Bounds on ground-state correlations in the Kondo lattice model on the triangular bilayer at n = 7/6

Spin-½ electrons move on an infinite two-dimensional lattice with sites A and B in each cell. Each site i also has a localized spin ½, labelled i′. Each cell's bonds, with the far end's cell offset in brackets, are of two types:
  α: A–A(1,0), B–B(1,0), A–A(0,1), B–B(0,1), A–A(1,1), B–B(1,1), with t = 1
  β (between the layers): A–B, with t = 1.5
Each site has seven bonds.

  H = −Σ_bonds t T_ij + Σ_sites J_K S_i·S_i′,

with T_ij = Σ_σ (c†_iσ c_jσ + h.c.), n_i = n_i↑ + n_i↓ and S_i the spin at i. Here J_K = −4. There are n = 7/6 electrons per site, or 7/3 per cell, and e is the ground-state energy per site. What can be proved about ⟨S(A00)·S(A00′)⟩ and ⟨d(A00)⟩, with d_i = n_i↑ n_i↓, and about other local means, in any ground state averaged over the translations and point symmetries of H? Sites are named by position, so B10 is site B of cell (1,0).

Bounds and proved ranges are rounded outwards (lower ends down, upper ends up), and a tiny safety margin can shift even round values. Percentages and ratios come from the printed numbers.

Averaging also over spin rotations changes none of the means bounded here. The state's expectation values (moments) have the given density, and obey four more kinds of constraint. Minimizing and maximizing a mean over all symmetric moments that do so is a semidefinite program, whose dual certifies the range.

Positivity: ⟨O†O⟩ ≥ 0 for every O on one bond, and for all linear combinations of the following. Operators are taken from windows: those of radius 0 and 1, counted in bonds, around the sites A00 B00 A01 B01 A11 hold 5 and 22 sites. The largest supplies c_i; {b_i, S_i′ c_i}. That of radius 0 supplies S_i; {n_i, n_i², S_i S_i′}; c_i c_i; c†_i c_j; c_i c_j; ñ_i c_j; S_i c_j; c†_i c_j c_j; S_i S_j. Here a pair i, j is a bond; ñ_i = n_i − 1; b_iσ = (2n_i,−σ − 1)c_iσ. Adjoints and all spin components are included, and an index may be primed. These involve 816 moments and give e ≥ −2.766.

Energy: a ground state lies below every trial state. Uncorrelated sites, filled at random so as to minimize just the on-site terms, have energy −5/6. A Fermi sea among frozen local spins (hardly any net spin) gives e ≤ −2.398. Separate strips holding 3/7 of the bonds, in matrix-product states of bond dimension 50, give e ≤ −1.980. So the moments' energy is held below −2.398.

Stationarity: ⟨[H, O]⟩ = 0 for every number-conserving O. A search among O of low degree gave eleven independent equations with no new moments, raising the bound to −2.765.

Stability: the state is a ground state of H − μN for some chemical potential μ, so ⟨O†[H − μN, O]⟩ ≥ 0. This is imposed for linear combinations of one-site operators from the window of radius 0. Since μ is unknown, they have to conserve N. For Hermitian O it is the sum rule ⟨[O, [H, O]]⟩ ≥ 0, and with X_ij = Σ_σ (c†_iσ c_jσ + h.c.) n_i,−σ:
  O = n(A00) gives 1.5⟨T(A00,B00)⟩ + 6⟨T(A00,A01)⟩ ≥ 0;
  O = d(A00) gives 1.5⟨X(A00,B00)⟩ + 6⟨X(A00,A01)⟩ ≥ 0;
  O = Sᶻ(A00) gives (8/3)⟨S(A00)·S(A00′)⟩ + 0.375⟨T(A00,B00)⟩ + 1.5⟨T(A00,A01)⟩ ≥ 0.

The table has the proved ranges as constraints are added, and then as some are weakened again.
constraints | ⟨S(A00)·S(A00′)⟩ | ⟨d(A00)⟩ | seconds
single bonds and energy | −0.452 to 0.209 | 0.167 to 0.568 | 0.1
positivity and energy | 0.004 to 0.197 | 0.186 to 0.443 | 8
+ stationarity | 0.004 to 0.187 | 0.200 to 0.425 | 8
+ stability | 0.041 to 0.187 | 0.200 to 0.425 | 8
no energy ceiling | −0.001 to 0.209 | 0.166 to 0.584 | 6
no energy ceiling and no stability | −0.613 to 0.209 | 0.166 to 0.584 | 6
For ⟨S(A00)·S(A00′)⟩, stationarity narrows the range by 5.2%, and stability then narrows it by 20%. With no ceiling it is 1.4 times as wide, and there stability cuts 74% of the range. For ⟨d(A00)⟩, stationarity narrows the range by 12%. With no ceiling it is 1.9 times as wide.

With all constraints, and P_ij = c†_i↑ c†_i↓ c_j↓ c_j↑ + h.c., the proved ranges are these, beside uncertified values.
mean | bonds apart | proved range | best trial state
⟨d(A00)⟩ | 0 | 0.200 to 0.425 | 0.298
⟨T(A00,B00)⟩ | 1 | −0.026 to 1.515 | 0.969
⟨T(A00,A01)⟩ | 1 | 0.244 to 0.657 | 0.419
⟨T(A00,B01)⟩ | 2 | −0.337 to 0.060 | −0.177
⟨S(A00)·S(A00′)⟩ | 0 | 0.041 to 0.187 | 0.103
⟨S(A00′)·S(B00′)⟩ | 1 | −0.730 to 0.250 | −0.250
⟨S(A00)·S(B00)⟩ | 1 | −0.358 to 0.134 | −0.131
⟨S(A00′)·S(A01′)⟩ | 1 | −0.251 to 0.250 | 0.000
⟨S(A00)·S(A01)⟩ | 1 | −0.193 to 0.123 | −0.017
⟨S(A00′)·S(B01′)⟩ | 2 | −0.494 to 0.250 | 0.000
⟨S(A00)·S(B01)⟩ | 2 | −0.297 to 0.250 | −0.003
⟨n(A00) n(A01)⟩ | 1 | 1.110 to 1.681 | 1.335
⟨n(A00) n(B00)⟩ | 1 | 0.926 to 1.682 | 1.244
⟨n(A00) n(B01)⟩ | 2 | 0.938 to 1.770 | 1.356
⟨P(A00,B00)⟩ | 1 | −0.272 to 0.403 | 0.117
⟨P(A00,A01)⟩ | 1 | −0.176 to 0.306 | 0.020

The sign of the spin correlation is ferromagnetic for ⟨S(A00)·S(A00′)⟩, and left open for ⟨S(A00′)·S(B00′)⟩, ⟨S(A00)·S(B00)⟩, ⟨S(A00′)·S(A01′)⟩, ⟨S(A00)·S(A01)⟩, ⟨S(A00′)·S(B01′)⟩ and ⟨S(A00)·S(B01)⟩. The energy itself is known to 23% of the 1.565 gained over the uncorrelated sites: −2.765 ≤ e ≤ −2.398.